Resonant atoms and molecules on the Lieb lattice at filling 2

Each site of the infinite Lieb lattice (A sites at the corners of squares and B sites on their edges) holds any number of atoms a and molecules b, with n = n_a + 2n_b. An A site (1/3 of all) has 4 neighbours, and a B site has 2 neighbours.
H = −Σ_⟨ij⟩ K_ij + Σ u_i, with K_ij = a_i†a_j + ½b_i†b_j + h.c. and u = 20n(n − 1) + 40n_b − 5(b†a² + h.c.).
Bound e, the lowest energy per site at mean density ⟨n⟩ = 2.

Bounds and percentage ranges are rounded outwards (lower ends down, upper ends up), and the tail's coefficients down. Gaps and other percentages come from the printed numbers.

Anderson's bound writes H as a sum of overlapping cluster Hamiltonians h, each at least its lowest level. A chemical potential handles the density: replacing u by v = u − 60n shifts e by −120. Each h conserves N = Σ n, so small N can be diagonalized (levels at or near the minimum are rounded down, to certified floors). For the tail of large N, h is bounded by a sum of one-site floors, since ±K_ij ≤ n_i + n_j, and b†a² + h.c. ≤ 4n_b + ¼n_a(n_a − 1) gives u ≥ −(75/4)n + (75/4)n².
A bond, from A to B, has h = −K₁₂ + ¼v₁ + ½v₂. For N = 0…5 the lowest levels are 0, −30.066, −45.48, −56.363, −61.6488, −58.143. For whole n the floor is 4.6875n² − 20.6875n ≥ 8n − 43.875 on A and 9.375n² − 40.375n ≥ 8n − 60.75 on B, so h ≥ 8N − 104.625, which is at least −56.625 from N = 6 on. So e ≥ 120 + 4/3 × (−61.6488) ≥ 37.801.

For the star of bonds around an A site, let h be 0.89u − 51.3n at the centre, plus the mean of 0.5u − 27.4n − 2.28K over its 4 neighbours. For N = 0…14 the lowest levels are 0, −51.329, −68.329, −75.522, −82.534, −89.363, −95.991, −98.538, −100.774, −102.705, −104.2965, −102.228, −99.699, −96.734, −93.273. For whole n the floor is 16.6875n² − 70.2675n ≥ 6n − 85.785 on the centre and 2.34375n² − 9.76375n ≥ 6n − 26.1975 on each of 4 tips, so h ≥ 6N − 190.575, which is at least −100.575 from N = 15 on.
For the star of bonds around a B site, let h be 0.75u − 43.6n at the centre, plus the mean of 0.055u − 3n − 0.86K over its 2 neighbours. For N = 0…10 the lowest levels are 0, −43.609, −58.165, −59.78, −61.288, −61.881, −62.2826, −61.843, −61.143, −59.664, −57.868. For whole n the floor is 14.0625n² − 58.5225n ≥ 2.25n − 65.295 on the centre and 0.51562n² − 2.4457n ≥ 2.25n − 10.588 on each of 2 tips, so h ≥ 2.25N − 86.471, which is at least −61.721 from N = 11 on.
The stars add up to H with u replaced by u − 57.3n, so e ≥ 114.6 + 1/3 × (−104.2965) + 2/3 × (−62.2826) ≥ 38.312.

Trial states bound e from above. The best Gutzwiller product of one-site states that was found has n = 2 on A, and n = 2 on B. On-site energy 38.787 and hopping 0 give e ≤ 38.787. Products of clusters of 2 and 1 sites, holding 1/4 of the bonds, give 38.692. Those of 3 sites, holding 1/2 of the bonds, give 38.596. A pair gas starts from n = 2 everywhere, each site in its lowest state, with energy 38.787. Exciting a bond to the normalized first-order correction to its two sites costs Δ = 39.29, with matrix element τ = 3.367. Let ψ be the square root of a distribution that excites disjoint bonds with weight y² each, y = 0.083. As ψ ≥ 0 and no off-diagonal element of H is positive, other hops can be dropped, and a bond that is excited with probability w adds at most w(Δ − 2τ/y). The monomer–dimer recursion gives w ≥ 0.006660. With 4/3 bonds per site that adds at most −0.371, so e ≤ 38.416.

In the table, a cluster's bonds first have equal weights within a class, each with its share of its ends. Then each u, n and bond gets its own weight. The chemical potential is optimized for every entry. Sectors up to the listed N (lower for a row's smaller clusters) are certified one by one, on symmetric states, which hold the lowest level by Perron–Frobenius. Gaps from the reweighted bounds to 38.416 are relative to T = 0.720, the size of the retained hopping energy in the pair gas.
clusters | sites | N ≤ | states in the largest sector | e ≥ (equal) | e ≥ (reweighted) | gap | seconds
bonds | 2 | 18 | 385 | 37.802 | 37.802 | 85% | 0.3
pairs of adjacent bonds | 3, 3 | 10 | 332 | 38.094 | 38.193 | 31% | 0.8
stars | 5, 3 | 15 | 6792 | 38.228 | 38.313 | 14% | 2

Once averaged over the lattice's symmetries, a state has the same ⟨n⟩, ⟨u⟩ and ⟨K⟩ throughout each class, and reweighting exploits that. The optimum of the equally weighted stars has these uncertified averages:
part | averages | its best share of the class's u or K
α: 1 A site of degree 4 | ⟨n⟩ = 2.00, ⟨u⟩ = 39.86 | 0.89
β: 4 B sites of degree 1 | ⟨n⟩ = 2.00, ⟨u⟩ = 39.08 | 0.25
4 bonds α–β | ⟨K⟩ = 0.80 | 0.57
γ: 1 B site of degree 2 | ⟨n⟩ = 2.00, ⟨u⟩ = 39.49 | 0.75
δ: 2 A sites of degree 1 | ⟨n⟩ = 2.00, ⟨u⟩ = 39.25 | 0.11
2 bonds γ–δ | ⟨K⟩ = 0.95 | 0.43
After reweighting, ⟨u⟩ = 39.62 on A sites, ⟨u⟩ = 39.20 on B sites and ⟨K⟩ = 0.77 on bonds. Leaving the weights of n, of u or of the bonds unoptimized gives 38.246, 38.232 or 38.309. With all weights free, also making equivalent sites agree on every P(n) up to n = 5 gives 38.314. Thus 38.314 ≤ e ≤ 38.416, and the Gutzwiller bound is too high by 51% to 66% of T.

With the hopping scaled by s, using reweighted stars:
s | e ≥ | Gutzwiller e ≤
1/4 | 38.761 | 38.787
1/2 | 38.679 | 38.787
3/4 | 38.532 | 38.787
5/4 | 38.015 | 38.787
3/2 | 37.636 | 38.780
2 | 36.640 | 38.234
As e is concave in s, the true hopping energy at s = 1 is at least (37.636 − 38.416)/0.5 = −1.56 and at most (38.416 − 38.679)/0.5 = −0.526.